The anatomy of a DQG certificate for methyl azide (CH₃NNN), (10e, 10o)

The model geometry is Cs, with these bond lengths in Å: C–N1 1.43; N1–N2 1.22; N2–N3 1.13; C–H1, C–H2 1.10; C–H3 1.09. Angles: N1–N2–N3 180°, N2–N1–C 122°, H3–C–N1 108°, H1–C–N1 112°. Dihedrals: H1–C–N1–N2 −61°, N2–N1–C–H3 180°. H is the Coulomb Hamiltonian of 10 electrons in the 10 natural orbitals of a ¹A′ CASSCF/def2-SVP solution, with 10 inner orbitals (8 a′, 2 a″) kept full. This finite model is defined by its integrals in double precision, and its lower bounds say nothing about the continuum.

Orbitals (Cs labels; main atomic weights):
1 (a′): σ(N1–N2); N1 2p 41%, N2 2s 33%
2 (a′): σ(C–H3); C 2p 42%, H3 1s 40%
3 (a′): σ(N2–N3); N3 2p 45%, N2 2p 36%
4 (a″): π(N2–N3); N3 2p 60%, N2 2p 32%
5 (a′): π(N2–N3); N3 2p 50%, N2 2p 45%
6 (a′): π*(N2–N3); N3 2p 49%, N2 2p 41%
7 (a″): π*(N–N); N2 2p 41%, N3 2p 38%
8 (a′): σ*(N2–N3); N2 2s 39%, N3 2p 29%
9 (a′): σ*(C–H3); H3 1s 52%, C 2p 28%
10 (a′): σ*(N1–N2); N2 2p 32%, N1 2p 31%, N1 2s 16%

The determinant Φ with occupations |2222200000⟩ lies at −202.7008 hartree. E is H's lowest singlet eigenvalue, in millihartree (mEh) from there, and −E will be called the correlation energy. Which spin and symmetry blocks of the D, Q and G conditions carry the lower bound, and which squares hold its slack?

Energy bounds are rounded outwards (lower ones down, upper ones up). The gaps and percentages that follow come from the printed numbers, except the channels' shares in Φ and Ψ, which are rounded to add up to 100%.

⟨H⟩ is linear in the one- and two-electron density matrices (the moments), so its minimum under conditions that every state obeys is a lower bound, here certified in interval arithmetic. The minimizing moments are called the optimum. With annihilators a, occupations n = a†a and their total N, ⟨B†B⟩ ≥ 0 for any linear combination B of monomials aa (D), a†a† (Q) or a†a (G). The moments are spin-invariant, and obey the sum rules ⟨X(N − 10)⟩ = ⟨XS_z⟩ = 0 for X = 1 or a†a. So the 10 electrons form 15 singlet and 30 triplet pairs, as do the 10 holes. The singlet operators are P(p,q) = (a_p↑a_q↓ + a_q↑a_p↓)/√2, P(p,p) = a_p↑a_p↓ and C(p,q) = (a†_p↑a_q↑ + a†_p↓a_q↓)/√2, and the triplets are represented by R(p,q) = a_p↑a_q↑ and M(p,q) = a†_p↑a_q↓. Each condition thus splits into a singlet and a triplet channel, which are matrices with a row for each operator.

Full CI (9,996 ¹A′ functions) gives a state Ψ with the leading weights |2222200000⟩ 0.920, |2221111000⟩ 0.018, |2222020000⟩ 0.016, |2220202000⟩ 0.013, |2022200020⟩ 0.0067, |2211201100⟩ 0.0051 and occupations 1.988, 1.982, 1.980, 1.945, 1.938, 0.063, 0.055, 0.022, 0.018, 0.010. Ψ proves E ≤ −168.45 and is numerically exact, so a lower bound's gap to that is its own slack. DQG gives E ≥ −182.64 in 1.9 s, a gap of 14.19 mEh, or 8.4% of the correlation energy.

The multipliers found write H − L = Σ w B†B, with L the bound and w ≥ 0 in mEh, up to the sum rules and the spin average. So in Φ the squares add up to −L = 182.64 mEh. These are the largest, with the leading terms of each normalized B (all such details are uncertified).
block | terms of B that annihilate Φ | its other terms | w | ⟨B†B⟩ in Φ | product
G singlet A′ | 0.52 C(3,8) + 0.33 C(4,7) − 0.32 C(5,6) + … | 0.25 C(2,2) + 0.21 C(1,1) − 0.17 C(4,4) − 0.16 C(3,3) − 0.14 C(5,5) + … | 1950 | 0.038 | 74.1
G singlet A′ | 0.44 C(9,9) − 0.32 C(1,10) + 0.31 C(3,10) + … | 0.41 C(2,2) − 0.15 C(3,3) − 0.11 C(1,1) − 0.10 C(5,5) + 0.09 C(6,5) + … | 1847 | 0.018 | 33.2
G triplet A′ | 0.73 M(3,8) + 0.42 M(4,7) − 0.38 M(5,6) + … | 0.09 M(6,5) − 0.08 M(7,4) − 0.06 M(8,3) + … | 636 | 0.017 | 10.8
G singlet A′ | 0.50 C(4,7) − 0.46 C(5,6) − 0.30 C(3,8) + … | 0.11 C(3,3) − 0.10 C(1,1) − 0.09 C(6,5) + 0.09 C(7,4) + 0.05 C(8,3) + … | 456 | 0.021 | 9.58
That is 70% of the sum.

In Ψ they add up to the gap, and the bound would be exact if every B annihilated Ψ. These are the largest there.
block | terms of B that annihilate Φ | its other terms | w | ⟨B†B⟩ in Ψ | product
G singlet A′ | 0.52 C(3,8) + 0.33 C(4,7) − 0.32 C(5,6) + … | 0.25 C(2,2) + 0.21 C(1,1) − 0.17 C(4,4) − 0.16 C(3,3) − 0.14 C(5,5) + … | 1950 | 0.00060 | 1.17
G singlet A′ | 0.58 C(5,8) − 0.43 C(3,6) − 0.32 C(1,6) + … | −0.05 C(6,5) − 0.04 C(6,1) + 0.03 C(8,5) + 0.03 C(7,4) − 0.03 C(4,4) + … | 541 | 0.0021 | 1.14
G singlet A″ | 0.64 C(4,8) + 0.54 C(3,7) + 0.31 C(7,8) + … | 0.04 C(7,1) + 0.02 C(8,4) − 0.01 C(7,2) + 0.01 C(10,4) | 517 | 0.0018 | 0.931
Q triplet A′ | 0.76 R†(3,8) + 0.42 R†(4,7) − 0.37 R†(5,6) + … | none above 0.01 | 1250 | 0.00057 | 0.713
That is 28% of the sum.

Each channel's share of those two sums, over all its squares before rounding, and the bound without it:
channel | rows | in Φ | in Ψ | E ≥ without it | factor on the gap
D singlet | 55 | 5% | 6% | −188.17 | ×1.39
D triplet | 45 | < 1% | 3% | −183.30 | ×1.05
Q singlet | 55 | 6% | 6% | −188.20 | ×1.39
Q triplet | 45 | < 1% | 7% | −183.45 | ×1.06
G singlet | 100 | 76% | 63% | −1110 | ×66.4
G triplet | 100 | 13% | 15% | −195.9 | ×1.93

Without the G singlet, the optimum violates G, for example on orbitals 4, 5 [π(N2–N3)], 6 [π*(N2–N3)] and 7 [π*(N–N)]. Take B₁ = a†₇↑a₄↑, B₂ = a†₇↓a₄↓ and B₃ = a†₅↑a₆↑.
rounded mean of | Ψ | optimum
B₁†B₁ = n₄↑(1−n₇↑) = n₄↑ − n₄↑n₇↑ | 0.971 | 0.737
B₂†B₂ = n₄↓(1−n₇↓) = n₄↓ − n₄↓n₇↓ | 0.971 | 0.737
B₃†B₃ = (1−n₅↑)n₆↑ = n₆↑ − n₅↑n₆↑ | 0.029 | 0.190
B₁†B₂ = a†₄↑a₇↑a†₇↓a₄↓ = −a†₄↑a†₇↓a₇↑a₄↓ | 0.010 | −0.027
B₁†B₃ = a†₄↑a₇↑a†₅↑a₆↑ = −a†₄↑a†₅↑a₇↑a₆↑ | 0.051 | 0.438
B₂†B₃ = a†₄↓a₇↓a†₅↑a₆↑ = −a†₄↓a†₅↑a₇↓a₆↑ | 0.078 | 0.395
For B = B₁ + B₂ − 2B₃, the last column gives ⟨B†B⟩ = 0.737 + 0.737 + 4×0.190 − 2×0.027 − 4×0.438 − 4×0.395 = −1.152, against 1.562 in Ψ.

Without the G triplet, the optimum violates G, for example on orbitals 4, 5 [π(N2–N3)], 6 [π*(N2–N3)] and 7 [π*(N–N)]. Take B₁ = a†₇↑a₄↓, B₂ = a†₆↑a₅↓ and B₃ = a†₄↑a₇↓.
rounded mean of | Ψ | optimum
B₁†B₁ = n₄↓(1−n₇↑) = n₄↓ − n₄↓n₇↑ | 0.960 | 0.957
B₂†B₂ = n₅↓(1−n₆↑) = n₅↓ − n₅↓n₆↑ | 0.956 | 0.953
B₃†B₃ = (1−n₄↑)n₇↓ = n₇↓ − n₄↑n₇↓ | 0.016 | 0.022
B₁†B₂ = a†₄↓a₇↑a†₆↑a₅↓ = −a†₄↓a†₆↑a₇↑a₅↓ | −0.007 | −0.008
B₁†B₃ = a†₄↓a₇↑a†₄↑a₇↓ = −a†₄↑a†₄↓a₇↓a₇↑ | 0.116 | 0.148
B₂†B₃ = a†₅↓a₆↑a†₄↑a₇↓ = −a†₄↑a†₅↓a₇↓a₆↑ | −0.028 | −0.066
For B = 2B₁ − B₂ − 11B₃, the last column gives ⟨B†B⟩ = 4×0.957 + 0.953 + 121×0.022 + 4×0.008 − 44×0.148 − 22×0.066 = −0.489, against 1.040 in Ψ.

Without the Q singlet, the optimum violates Q, for example on orbitals 4 [π(N2–N3)] and 7 [π*(N–N)]. Take B₁ = a†₇↑a†₇↓ and B₂ = a†₄↑a†₄↓.
rounded mean of | Ψ | optimum
B₁†B₁ = (1−n₇↑)(1−n₇↓) = 1 − n₇↑ − n₇↓ + n₇↑n₇↓ | 0.960 | 0.958
B₂†B₂ = (1−n₄↑)(1−n₄↓) = 1 − n₄↑ − n₄↓ + n₄↑n₄↓ | 0.015 | 0.013
B₁†B₂ = a₇↓a₇↑a†₄↑a†₄↓ = a†₄↑a†₄↓a₇↓a₇↑ | −0.116 | −0.133
In the last column the cross term's size exceeds the Cauchy–Schwarz limit √(0.958×0.013) = 0.112. For B = B₁ + 6B₂, ⟨B†B⟩ = 0.958 + 36×0.013 − 12×0.133 = −0.170, against 0.108 in Ψ.

Without the D singlet, the optimum violates D, for example on orbitals 4 [π(N2–N3)], 7 [π*(N–N)] and 10 [σ*(N1–N2)]. Take B₁ = a₄↓a₄↑, B₂ = a₇↓a₇↑ and B₃ = a₁₀↓a₁₀↑.
rounded mean of | Ψ | optimum
B₁†B₁ = n₄↑n₄↓ | 0.960 | 0.958
B₂†B₂ = n₇↑n₇↓ | 0.015 | 0.015
B₃†B₃ = n₁₀↑n₁₀↓ | 0.003 | 0.003
B₁†B₂ = a†₄↑a†₄↓a₇↓a₇↑ | −0.116 | −0.130
B₁†B₃ = a†₄↑a†₄↓a₁₀↓a₁₀↑ | −0.002 | −0.019
B₂†B₃ = a†₇↑a†₇↓a₁₀↓a₁₀↑ | 0.001 | −0.008
For B = B₁ + 5B₂ + 4B₃, the last column gives ⟨B†B⟩ = 0.958 + 25×0.015 + 16×0.003 − 10×0.130 − 8×0.019 − 40×0.008 = −0.391, against 0.247 in Ψ.

Without the Q triplet, the optimum violates Q, for example on orbitals 1 [σ(N1–N2)], 3 [σ(N2–N3)], 8 [σ*(N2–N3)] and 10 [σ*(N1–N2)]. Take B₁ = a†₁↑a†₈↑, B₂ = a†₁↑a†₁₀↑ and B₃ = a†₃↑a†₈↑.
rounded mean of | Ψ | optimum
B₁†B₁ = (1−n₁↑)(1−n₈↑) = 1 − n₁↑ − n₈↑ + n₁↑n₈↑ | 0.00436 | 0.00436
B₂†B₂ = (1−n₁↑)(1−n₁₀↑) = 1 − n₁↑ − n₁₀↑ + n₁↑n₁₀↑ | 0.00281 | 0.00344
B₃†B₃ = (1−n₃↑)(1−n₈↑) = 1 − n₃↑ − n₈↑ + n₃↑n₈↑ | 0.00276 | 0.00092
B₁†B₂ = −(1 − n₁↑)a†₁₀↑a₈↑ | −0.00195 | −0.00244
B₁†B₃ = −(1 − n₈↑)a†₃↑a₁↑ | −0.00107 | 0.00014
B₂†B₃ = a₁₀↑a₁↑a†₃↑a†₈↑ = a†₃↑a†₈↑a₁₀↑a₁↑ | 0.00130 | 0.00178
For B = B₁ + 2B₂ − 3B₃, the last column gives ⟨B†B⟩ = 0.00436 + 4×0.00344 + 9×0.00092 − 4×0.00244 − 6×0.00014 − 12×0.00178 = −0.00556, against 0.02346 in Ψ.

Dropping a single symmetry block of G gives these lower bounds, and factors on the gap.
symmetry | rows | singlet | triplet
A′ | 68 | −1105 (×66.0) | −195.6 (×1.91)
A″ | 32 | −193.1 (×1.74) | −182.72 (×1.01)